Certified correlations of the spin-½ Heisenberg triangular tube

Each cell n ∈ ℤ has spins aₙ, bₙ and cₙ of length ½ (ħ = 1), and

H = Σₙ [aₙ·aₙ₊₁ + bₙ·bₙ₊₁ + cₙ·cₙ₊₁ + 2 (aₙ·bₙ + bₙ·cₙ + aₙ·cₙ)].

Bound the mean of O = bₙ·bₙ₊₁, averaged over n, in every ground state, and then other correlations.

Bounds are rounded outwards (lower ones down, upper ones up). Widths come from the printed bounds.

The spectrum of O runs from −0.75 to 0.25. A matrix-product state of bond dimension χ = 48 has energy at most U = −2.3425 per cell. A ground state of H is a trial state for H + tΣₙO, so if that operator's energy is at least L(t), then t⟨O⟩ ≥ L(t) − U.

For t = 2, that operator is the sum of the translates of

K = 0.4 a₁·a₂ + 0.6 a₂·a₃ + 1.5 b₁·b₂ + 1.5 b₂·b₃ + c₁·c₂ + 0.2 a₁·b₁ + 1.9 a₂·b₂ − 0.1 a₃·b₃ + 0.5 b₁·c₁ + 1.5 b₂·c₂ + 0.6 a₁·c₁ + 1.4 a₂·c₂.

The lowest sectors of K begin at −3.504 for total spin 0, −3.5133 for 1 and −2.848 for 2. So ⟨O⟩ ≥ (−3.514 + 2.3425)/2 ≥ −0.586.

For t = −2, take

K = a₁·a₂ − b₁·b₂ + c₁·c₂ + a₁·b₁ + a₂·b₂ + b₁·c₁ + b₂·c₂ + a₁·c₁ + a₂·c₂.

The sectors of K begin at −2.25 for total spin 0, −2.3224 for 1, −0.75 for 2 and 1.75 for 3. The lowest is a root of 64λ³ + 80λ² − 196λ − 85. So ⟨O⟩ ≤ (−2.323 + 2.3425)/(−2) ≤ −0.009.

Averaged over translations, any state's density matrix on the consecutive sites a₁, b₁, c₁, a₂, b₂, c₂, a₃, b₃, c₃, a₄, b₄ (written a₁…b₄) has equal marginals on its first and last eight spins. Minimizing the energy over all such matrices, at round values of t picked with hindsight from the optimization below, gives:

t | L(t) | ⟨O⟩
−2 | −2.110 | ≤ −0.116
−1 | −2.154 | ≤ −0.188
−0.5 | −2.288 | ≤ −0.109
2 | −3.336 | ≥ −0.497
5 | −4.790 | ≥ −0.490
10 | −7.266 | ≥ −0.493

With t optimized for each side, and shown rounded, the interval closes as follows. Each row rests on separate certificates, which are not printed. At infinite t, H drops out, which leaves a bound on O alone, such as an end of its spectrum. Widths are fractions of the operator's spectral range.

best cluster tried of each length, by L(0) | L(0) | best t (lower, upper) | ⟨O⟩ | width | time
a₁…c₂ | −3.053 | ∞, −1.814 | −0.75 to −0.033 | 72% | 0.05 s
a₁…a₃ | −2.769 | ∞, −1.75 | −0.75 to −0.048 | 70% | 0.06 s
a₁…b₃ | −2.615 | 18, −1.73 | −0.499 to −0.049 | 45% | 0.1 s
b₁…a₄ | −2.471 | 5.4, −1.19 | −0.493 to −0.182 | 31% | 0.2 s
a₁…a₄ | −2.459 | 4.3, −1.2 | −0.490 to −0.191 | 30% | 0.5 s
a₁…b₄ | −2.459 | 4.2, −1.2 | −0.490 to −0.191 | 30% | 2 s

Without any U, a₁…b₄ allows −0.501 to 0.25; with U = −1.49999 (χ = 1), −0.501 to 0.25; with U = −2.007 (χ = 2), −0.501 to 0.025; with U = −2.197 (χ = 4), −0.501 to −0.093; with U = −2.301 (χ = 8), −0.497 to −0.160.

The same method bounds other means. The last two columns, from the density matrix that gives L(0) and from the trial state, are uncertified.

operator | spectral range | proved on a₁…b₄ | width | at L(0) | trial state
aₙ·aₙ₊₁ | 1 | −0.490 to −0.191 | 30% | −0.375 | −0.329
bₙ·bₙ₊₁ | 1 | −0.490 to −0.191 | 30% | −0.375 | −0.329
aₙ·bₙ | 1 | −0.599 to 0.154 | 75% | −0.222 | −0.226
aₙ·cₙ | 1 | −0.599 to 0.154 | 75% | −0.222 | −0.227
cₙ·aₙ₊₁ | 1 | −0.158 to 0.226 | 38% | 0.107 | 0.095
bₙ·aₙ₊₁ | 1 | −0.158 to 0.226 | 38% | 0.107 | 0.094
cₙ·aₙ₊₂ | 1 | −0.300 to 0.150 | 45% | −0.091 | −0.059
aₙ·aₙ₊₂ | 1 | −0.015 to 0.25 | 27% | 0.198 | 0.126
bₙ·bₙ₊₂ | 1 | −0.015 to 0.25 | 27% | 0.198 | 0.127

The signs of ⟨aₙ·bₙ⟩, ⟨aₙ·cₙ⟩, ⟨cₙ·aₙ₊₁⟩, ⟨bₙ·aₙ₊₁⟩, ⟨cₙ·aₙ₊₂⟩, ⟨aₙ·aₙ₊₂⟩ and ⟨bₙ·bₙ₊₂⟩ stay open.